Effective mass along ∇x from the ground state's density, in a base-centred orthorhombic lattice with space group Ccc2

In the infinite continuum, H = −∇² + (∇²√ρ)/√ρ has ground state √ρ, where

ρ = 1 − 0.35 C₁ − 0.7 C₂ − 0.15 C₃
C₁ = cos x cos y
C₂ = sin x sin y cos z
C₃ = sin 2z

The coordinates are the phases of the reciprocal basis vectors, in which ∇² = ∂x² + 1.5∂y² + 2∂z². For small k along ∇x the lowest band is φ|k|². Bound φ = m/m*, which is also a mean-field condensate's superfluid fraction at this density.

Bounds are rounded outwards (lower ones down, upper ones up). Percentages come from the printed numbers.

For periodic u, the state √ρ exp(iκ(x + u)) has energy κ²J, where J = ⟨ρ|∇(x + u)|²⟩ is a mean over the cell. The best u is exact to order κ², so φ = min J. Subdividing the cell proves 0.24 ≤ ρ ≤ 1.76, so φ ≥ 0.24. By Cauchy–Schwarz, any conserved current also gives a lower bound. A uniform one gives φ ≥ 1/⟨1/ρ⟩ ≥ 0.87, and straight streamlines (Leggett) the mean of each line's harmonic mean, φ ≥ 0.89. At fixed x, ρ averages to 1, so no u(x) improves on φ ≤ 1.

Any u has a residual r = ∇·ρ∇(x + u), and correcting it would lower J by exactly ⟨r (−∇·ρ∇)⁻¹ r⟩. Replacing ρ there by its extremes puts the minimum between J − R/0.24 and J − R/1.76, where R = ⟨r (−∇²)⁻¹ r⟩. These eleven waves are needed, with −∇²f = tf:

wave | t | mean square
f₁ = sin x cos y | 2.5 | 1/4
f₂ = cos x sin y cos z | 4.5 | 1/8
f₃ = sin 2x | 4 | 1/2
f₄ = cos x sin y sin z | 4.5 | 1/8
f₅ = sin 2y cos z | 8 | 1/4
f₆ = sin 2x cos 2y | 10 | 1/4
f₇ = sin x cos y sin 2z | 10.5 | 1/8
f₈ = cos 2x sin 2y cos z | 12 | 1/8
f₉ = sin 2x cos 2z | 12 | 1/4
f₁₀ = sin 2x cos 2y cos 2z | 18 | 1/8
f₁₁ = cos x sin y sin 3z | 20.5 | 1/8

∇x·∇C₁ = −f₁, ∇x·∇C₂ = f₂ and ∇x·∇C₃ = 0. So u = 0 has r = 0.35 f₁ − 0.7 f₂ and R = 0.35²×(1/4)/2.5 + 0.7²×(1/8)/4.5 ≈ 0.025861, giving 0.892 ≤ φ ≤ 0.986. Next vary u in f₁ and f₂.

−∇·(C₁∇f₁) = (1/2) f₃ + (5/4) f₆
−∇·(C₂∇f₁) = (3/4) f₅ − (5/4) f₈
−∇·(C₃∇f₁) = (5/2) f₇
−∇·(C₁∇f₂) = (5/4) f₅ + (7/4) f₈
−∇·(C₂∇f₂) = (1/4) f₃ − (5/8) f₆ + (3/4) f₉ − (9/8) f₁₀
−∇·(C₃∇f₂) = (1/4) f₄ + (17/4) f₁₁

With coefficients c₁ and c₂, J = 1 − 0.175 c₁ + 0.175 c₂ + 0.625 c₁² + 0.5625 c₂². Near its minimum, u = 0.14 f₁ − 0.16 f₂ has J ≈ 0.97415 and
r = 0.02 f₂ − 0.0035 f₃ − 0.006 f₄ + 0.0035 f₅ + 0.13125 f₆ + 0.0525 f₇ − 0.2205 f₈ − 0.084 f₉ + 0.126 f₁₀ − 0.102 f₁₁.
Then R ≈ 0.00130 (its largest parts being 39% from f₈, 33% from f₆ and 11% from f₉), so 0.9687 ≤ φ ≤ 0.9735. The best u has the symmetry of ∇x·∇ρ, and all such waves up to a cutoff give:

symmetrized waves in u | J ≤ | φ ≥ | φ ≤ | width/(1 − φ) | time
4 with t ≤ 4.5 | 0.9742 | 0.9689 | 0.9735 | 17% | 0.8 ms
10 with t ≤ 10.5 | 0.9737 | 0.9701 | 0.9732 | 11% | 5 ms
22 with t ≤ 18 | 0.97287 | 0.97222 | 0.97279 | 2.1% | 1 ms
52 with t ≤ 30 | 0.972714 | 0.972600 | 0.972699 | 0.36% | 1 ms
115 with t ≤ 54 | 0.9726820 | 0.9726715 | 0.9726806 | 0.033% | 10 ms
256 with t ≤ 90 | 0.97267875 | 0.97267800 | 0.97267865 | 0.0024% | 7 ms

So 1.02808877 ≤ m*/m ≤ 1.02808947. Second order in ρ − 1 gives 1 − 0.025861, which is provably too high, by about 5.3% of 1 − φ. Along ∇y, φ lies in [0.9589, 0.9590], so that direction is heavier. Along ∇z, φ lies in [0.9583, 0.9584], so that direction is heavier.

Changing the modulation gives:

ρ | second order | certified φ
1 − 0.175 C₁ − 0.35 C₂ − 0.075 C₃ | 0.9935 | [0.9934, 0.9935]
1 − 0.7 C₂ − 0.15 C₃ | 0.9864 | [0.9857, 0.9858]
1 − 0.35 C₁ − 0.15 C₃ | 0.9878 | [0.9875, 0.9876]
1 − 0.35 C₁ − 0.7 C₂ | 0.9741 | [0.9728, 0.9729]